Casimir inequalities for a spin-(½, ½, 1, 1) Heisenberg strip with four sites, one square and one pentagon per cell

Each cell n ∈ ℤ has spins aₙ, bₙ, cₙ and dₙ of lengths ½, ½, 1 and 1 (ħ = 1), and

H = Σₙ [3 (aₙ·bₙ + aₙ·dₙ + cₙ·aₙ₊₁ + dₙ·cₙ₊₁) + 2 (aₙ·aₙ₊₁ + bₙ·bₙ₊₁)].

Bound the ground-state energy per cell, e, in exact rationals by adding angular momenta.

Bounds and percentage ranges are rounded outwards (lower ends down, upper ends up), but a fraction's decimal after ≈ is rounded to the nearest. The gap and percentages come from the printed bounds.

Averaged over n, let x = ⟨aₙ·bₙ⟩, y = ⟨aₙ·dₙ + cₙ·aₙ₊₁⟩/2, z = ⟨aₙ·aₙ₊₁⟩, u = ⟨bₙ·bₙ₊₁⟩ and v = ⟨dₙ·cₙ₊₁⟩, so that e = 3x + 6y + 2z + 2u + 3v. A block here is two groups of spins, with one coupling inside each and one between them. The pairs in a group of total length A add up to [A(A + 1) − Σs(s + 1)]/2, and groups of lengths A ≥ B have a scalar product in [−B(A + 1), AB]. A block's lowest level, averaged over its images under the lattice's symmetries, is a linear inequality on the means, and a linear program combines these.

Single bonds give x ≥ −3/4, y ≥ −1, z ≥ −3/4, u ≥ −3/4 and v ≥ −2, so e ≥ −9/4 − 6 − 3/2 − 3/2 − 6 = −69/4 = −17.25.

Blocks of three spins:
- a₁·(b₁ + d₁) ≥ −½×(3/2 + 1), so x + y ≥ −5/4 (the last optimum had −7/4).
- c₂·(d₁ + a₃) ≥ −1×(3/2 + 1), so y + v ≥ −5/2 (was −3).
- a₂·(a₁ + a₃) ≥ −½×(1 + 1), so z ≥ −1/2 (was −3/4).
- b₂·(b₁ + b₃) ≥ −½×(1 + 1), so u ≥ −1/2 (was −3/4).
Then e = 3(x + y) + 3(y + v) + 2z + 2u ≥ −15/4 − 15/2 − 1 − 1 = −53/4 = −13.25. An optimal point is x = −1/2, y = −3/4, z = −1/2, u = −1/2, v = −7/4.

Blocks of four spins:
- a₂·(c₁ + b₂ + d₂) ≥ −½×(5/2 + 1), so x + 2y ≥ −7/4 (was −2).
- a₂·(a₁ + b₂ + a₃) ≥ −½×(3/2 + 1), so x + 2z ≥ −5/4 (was −3/2).
- b₂·(b₁ + a₂ + b₃) ≥ −½×(3/2 + 1), so x + 2u ≥ −5/4 (was −3/2).
- a₂·(a₁ + c₁ + a₃) ≥ −½×(2 + 1), so y + 2z ≥ −3/2 (was −7/4).
Then e = (4/3)(x + 2y) + (2/3)(x + 2z) + (x + 2u) + (1/3)(y + 2z) + 3(y + v) ≥ −7/3 − 5/6 − 5/4 − 1/2 − 15/2 = −149/12 ≈ −12.4167. An optimal point is x = −5/12, y = −2/3, z = −5/12, u = −5/12, v = −11/6.

Blocks of five spins:
- a₂·(c₁ + b₂ + d₂ + a₃) ≥ −½×(3 + 1), so x + 2y + z ≥ −2 (was −13/6).
Then e = (1/2)(x + 2y) + (x + 2y + z) + (1/2)(x + 2z) + (x + 2u) + 3(y + v) ≥ −7/8 − 2 − 5/8 − 5/4 − 15/2 = −49/4 = −12.25. An optimal point is x = −3/4, y = −1/2, z = −1/4, u = −1/4, v = −2. Such blocks of six gain nothing in x, y, z, u and v alone.

Bring in the uncoupled p = ⟨bₙ·cₙ + dₙ·bₙ₊₁⟩/2, q = ⟨aₙ·bₙ₊₁ + bₙ·aₙ₊₁⟩/2 and r = ⟨aₙ·cₙ₊₁ + dₙ·aₙ₊₂⟩/2, which must cancel in the end:
- a₂·(a₁ + c₁ + b₂ + d₂ + a₃) ≥ −½×(7/2 + 1), so x + 2y + 2z ≥ −9/4.
- (b₁ + a₂ + b₂)² ≥ 3/4 (spin ½ or more) puts its three pairs' sum at or above (3/4 − 3×3/4)/2, so x + u + q ≥ −3/4.
- (d₁ + c₂ + a₃)² ≥ 3/4 (spin ½ or more) puts its three pairs' sum at or above (3/4 − 2×2 − 3/4)/2, so y + v + r ≥ −2.
- With d₁ + c₂ of length 0, 1 or 2, −2 b₂·(d₁ + c₂) + d₁·c₂ is at least 0 − 2 = −2, −1 − 1 = −2 or −2 + 1 = −1, so v − 4p ≥ −2.
- With d₁ + b₂ of length ½ or 3/2, −3 a₃·(d₁ + b₂) + d₁·b₂ is at least −3/4 − 1 = −7/4 or −9/4 + 1/2 = −7/4, so p − 3q − 3r ≥ −7/4.
Then e = (14/13)(x + 2y + z) + (6/13)(x + 2y + 2z) + (7/13)(x + 2u) + (12/13)(x + u + q) + 2(y + v) + (12/13)(y + v + r) + (1/13)(v − 4p) + (4/13)(p − 3q − 3r) ≥ −28/13 − 27/26 − 35/52 − 9/13 − 5 − 24/13 − 2/13 − 7/13 = −629/52 ≈ −12.0962. An optimal point is x = −23/52, y = −17/26, z = −1/4, u = −21/52, v = −24/13, p = 1/26, q = 5/52, r = 1/2.

All two-group blocks of up to six among nine consecutive spins (ordered a₁, b₁, c₁, d₁, a₂, …), with 21 unknowns, give e ≥ −11.5713 from 16 inequalities, a separate certificate that is not printed. The uncoupled p, q and r were picked with hindsight, by trying subsets of the means in this program's certificate.

From above, take products of blocks in which two groups at full length are coupled to their least total spin. The projection theorem gives the moments, and a bond between blocks has their product. Periods of 1 and 2 cells were searched.
- Single spins, repeated every two cells: point a₁, c₁, d₁, b₂ up and b₁, a₂, c₂, d₂ down. Then x = −1/4, y = (−2×1/2 + 2×1/2)/4 = 0, z = −1/4, u = −1/4 and v = −1, so e ≤ −19/4 = −4.75.
- Pairs, repeated every cell: couple a₁ with b₁ to a singlet, so that ⟨a₁·b₁⟩ = −3/4; couple d₁ with c₂ to a singlet, so that ⟨d₁·c₂⟩ = −2. Then x = −3/4, y = 0, z = 0, u = 0 and v = −2, so e ≤ −33/4 = −8.25.
- Up to five spins, repeated every cell: couple a₁ + c₂ (spin 3/2) with b₁ + d₁ (spin 3/2) to a singlet, so that, for example, ⟨a₁·b₁⟩ = −5/12, ⟨a₁·d₁⟩ = −5/6 and ⟨d₁·c₂⟩ = −5/3. Then x = −5/12, y = (0 − 5/6)/2 = −5/12, z = 0, u = 0 and v = −5/3, so e ≤ −35/4 = −8.75.

Numerically, locally translation-invariant density matrices on 9 spins certify e ≥ −11.230 (1 s for the best cluster tried), and a matrix-product state of bond dimension 32 certifies e ≤ −10.167 (2 s). The gap between the rational bounds −11.5713 (from all two-group blocks) and −35/4 is 2.82, about 28% of |e| ≈ 10.167. By the numerical bounds, the rational lower bound's own error is 12 to 50% of that gap.

The matrix-product state has x = −0.4572, y = −0.4757, z = −0.1111, u = −0.1949, v = −1.7766, p = 0.0000, q = 0.1047 and r = 0.3377 (uncertified). Its excess over −629/52, which includes its own error, is the sum of each inequality's slack times its multiplier:

inequality | slack | multiplier | product
x + 2y + z ≥ −2 | 0.4803 | 14/13 | 0.5172
x + 2y + 2z ≥ −9/4 | 0.6192 | 6/13 | 0.2858
x + 2u ≥ −5/4 | 0.4030 | 7/13 | 0.2170
x + u + q ≥ −3/4 | 0.2026 | 12/13 | 0.1870
y + v ≥ −5/2 | 0.2477 | 2 | 0.4954
y + v + r ≥ −2 | 0.0854 | 12/13 | 0.0788
v − 4p ≥ −2 | 0.2234 | 1/13 | 0.0172
p − 3q − 3r ≥ −7/4 | 0.4228 | 4/13 | 0.1301

These products, from the rounded means, add up to 1.9285.

With coupling J on the x, y and v bonds, e = Jx + 2Jy + 2z + 2u + Jv. Leaving out the uncoupled pairs, the inequalities above give:

J | optimal x, y, z, u, v | e ≥
0 to 2 | −1/4, −1/2, −1/2, −1/2, −2 | −2 − (13/4)J
2 to 8 | −3/4, −1/2, −1/4, −1/4, −2 | −1 − (15/4)J